The equation of state of the infinite-U Hubbard model on a chain with four-rings, hexagons and five sites per cell

Spin-½ electrons move on an infinite one-dimensional lattice with sites A, B, C, D and E in each cell, and the operators c are projected so that no site is doubly occupied. Each cell's bonds, with the far end's cell offset in brackets, are of four types:
  α: A–B
  β: A–C, A–E(1)
  γ: B–E, B–C(1)
  δ: D–E, D–C(1)
Coordination numbers are 3 for A, B, C and E, and 2 for D.

  H = −Σ_bonds t T_ij,

with T_ij = Σ_σ (c†_iσ c_jσ + h.c.) and n_i = n_i↑ + n_i↓. Here t = 1. Let e(n) be the ground-state energy per site at n electrons per site. What do bounds on it prove about the chemical potential, the charge gap at n = 2/5 and phase separation?

Bounds are rounded outwards (lower ones down, upper ones up), and the lines' intercepts down. Percentages come from the printed numbers.

Lower bounds come from Anderson's argument. In a symmetry-averaged state equivalent terms have equal means, so one cell of H − μ Σ n_i has the same mean as any cluster operator h with the same total coefficient for each type of term. That mean is at least the lowest level of h over all particle numbers. The equivalent sites are C ~ E. The coefficients are optimized on the sites A0 B0 D0 A1 C1, and then on A0 B0 D0 E0 A1 B1 C1 D1 E1 C2, there with T_ij and S_i·S_j allowed on further pairs (S_i the spin at i), in 5 s a point. Sites are named by position, so B1 is site B of cell 1. Upper bounds are from matrix-product states of bond dimension up to 56. The gap between the two is given relative to the energy that the upper bound gains over uncorrelated sites, filled at random. These have energy 0.

At n = 2/5, with sites numbered from 1 as listed, the coefficients on five sites, at μ = −0.86, round to
  h = −T_12 − 2 T_45 − 2 T_25 − 2 T_35 + 0.47 n_1 + 0.39 n_4 + 0.86 n_2 + 1.72 n_5 + 0.86 n_3.
With 0, 1, 2, … electrons the lowest levels are about 0.00, −2.36, −2.700, −2.10, −0.46, 4.30. The proved minimum gives e ≥ [−2.6998 − 0.86 × 2]/5 ≥ −0.884.

The table's other lower bounds, including all those on 10 sites, come from separate certificates that are not shown. Unless stated otherwise, what follows uses the better lower bound in each row. Each certificate holds at every density, as a line of slope μ below e(n).
n | lower bound, 5 sites | lower bound, 10 sites | upper bound | gap | the better bound's line
1/10 | −0.286 | −0.286 | −0.270 | 5.9% | −0.001 − 2.856n
1/5 | −0.571 | −0.528 | −0.486 | 8.6% | −0.119 − 2.047n
3/10 | −0.752 | −0.687 | −0.634 | 8.4% | −0.256 − 1.438n
2/5 | −0.884 | −0.790 | −0.737 | 7.2% | −0.492 − 0.746n
1/2 | −0.898 | −0.820 | −0.770 | 6.5% | −0.766 − 0.109n
3/5 | −0.884 | −0.788 | −0.732 | 7.7% | −1.267 + 0.798n
7/10 | −0.752 | −0.677 | −0.619 | 9.4% | −1.647 + 1.385n
4/5 | −0.571 | −0.518 | −0.481 | 7.7% | −2.116 + 1.997n
9/10 | −0.286 | −0.286 | −0.264 | 8.3% | −2.857 + 2.856n
Exactly, e(0) = 0.

Since e is convex, its slopes on either side of n lie between those of any chords to a lower and a higher density. The best chords give:
  n = 1/10: μ ≥ (−0.286 − 0)/0.1 ≥ −2.86 and μ ≤ (−0.486 + 0.286)/0.1 ≤ −2.00
  n = 1/5: μ ≥ (−0.528 + 0.270)/0.1 ≥ −2.58 and μ ≤ (−0.634 + 0.528)/0.1 ≤ −1.06
  n = 3/10: μ ≥ (−0.687 + 0.486)/0.1 ≥ −2.01 and μ ≤ (−0.737 + 0.687)/0.1 ≤ −0.50
  n = 2/5: μ ≥ (−0.790 + 0.486)/0.2 ≥ −1.52 and μ ≤ (−0.770 + 0.790)/0.1 ≤ 0.20
  n = 1/2: μ ≥ (−0.820 + 0.737)/0.1 ≥ −0.83 and μ ≤ (−0.732 + 0.820)/0.1 ≤ 0.88
  n = 3/5: μ ≥ (−0.788 + 0.770)/0.1 ≥ −0.18 and μ ≤ (−0.481 + 0.788)/0.2 ≤ 1.54
  n = 7/10: μ ≥ (−0.677 + 0.732)/0.1 ≥ 0.55 and μ ≤ (−0.481 + 0.677)/0.1 ≤ 1.96
  n = 4/5: μ ≥ (−0.518 + 0.732)/0.2 ≥ 1.07 and μ ≤ (−0.264 + 0.518)/0.1 ≤ 2.54
  n = 9/10: μ ≥ (−0.286 + 0.481)/0.1 ≥ 1.95
The charge gap at n = 2/5, the jump of the slope, is at most 0.20 + 1.52 = 1.72. Chords cannot show that it is positive.

If two densities coexist, e is linear between them. That rules out these pairs, and any that enclose them:
  0 and 1/5: mixed with weights 1/2 and 1/2, they have energy at least −0.264, but e(1/10) ≤ −0.270;
  1/10 and 2/5: mixed with weights 2/3 and 1/3, they have energy at least −0.454, but e(1/5) ≤ −0.486;
  1/5 and 1/2: mixed with weights 1/3 and 2/3, they have energy at least −0.723, but e(2/5) ≤ −0.737;
  3/10 and 3/5: mixed with weights 2/3 and 1/3, they have energy at least −0.721, but e(2/5) ≤ −0.737;
  2/5 and 7/10: mixed with weights 2/3 and 1/3, they have energy at least −0.753, but e(1/2) ≤ −0.770;
  1/2 and 4/5: mixed with weights 2/3 and 1/3, they have energy at least −0.720, but e(3/5) ≤ −0.732;
  3/5 and 9/10: mixed with weights 1/3 and 2/3, they have energy at least −0.454, but e(4/5) ≤ −0.481.

At a given μ the density minimizes e − μn. A line a + sn and a trial value Φ of e − μn then require a + (s − μ)n ≤ Φ.
  At μ = −1.5 the state with n = 1/5 reaches −0.186, so n ≥ (−0.186 + 0.001)/(−2.856 + 1.5) ≥ 0.13 and n ≤ (−0.186 + 0.492)/(−0.746 + 1.5) ≤ 0.41.
  At μ = −0.5 the state with n = 2/5 reaches −0.537, so n ≥ (−0.537 + 0.256)/(−1.438 + 0.5) ≥ 0.29 and n ≤ (−0.537 + 1.267)/(0.798 + 0.5) ≤ 0.57.
  At μ = 0.5 the state with n = 3/5 reaches −1.032, so n ≥ (−1.032 + 0.766)/(−0.109 − 0.5) ≥ 0.43 and n ≤ (−1.032 + 1.647)/(1.385 − 0.5) ≤ 0.70.
  At μ = 1.5 the state with n = 4/5 reaches −1.681, so n ≥ (−1.681 + 1.267)/(0.798 − 1.5) ≥ 0.58 and n ≤ (−1.681 + 2.857)/(2.856 − 1.5) ≤ 0.87.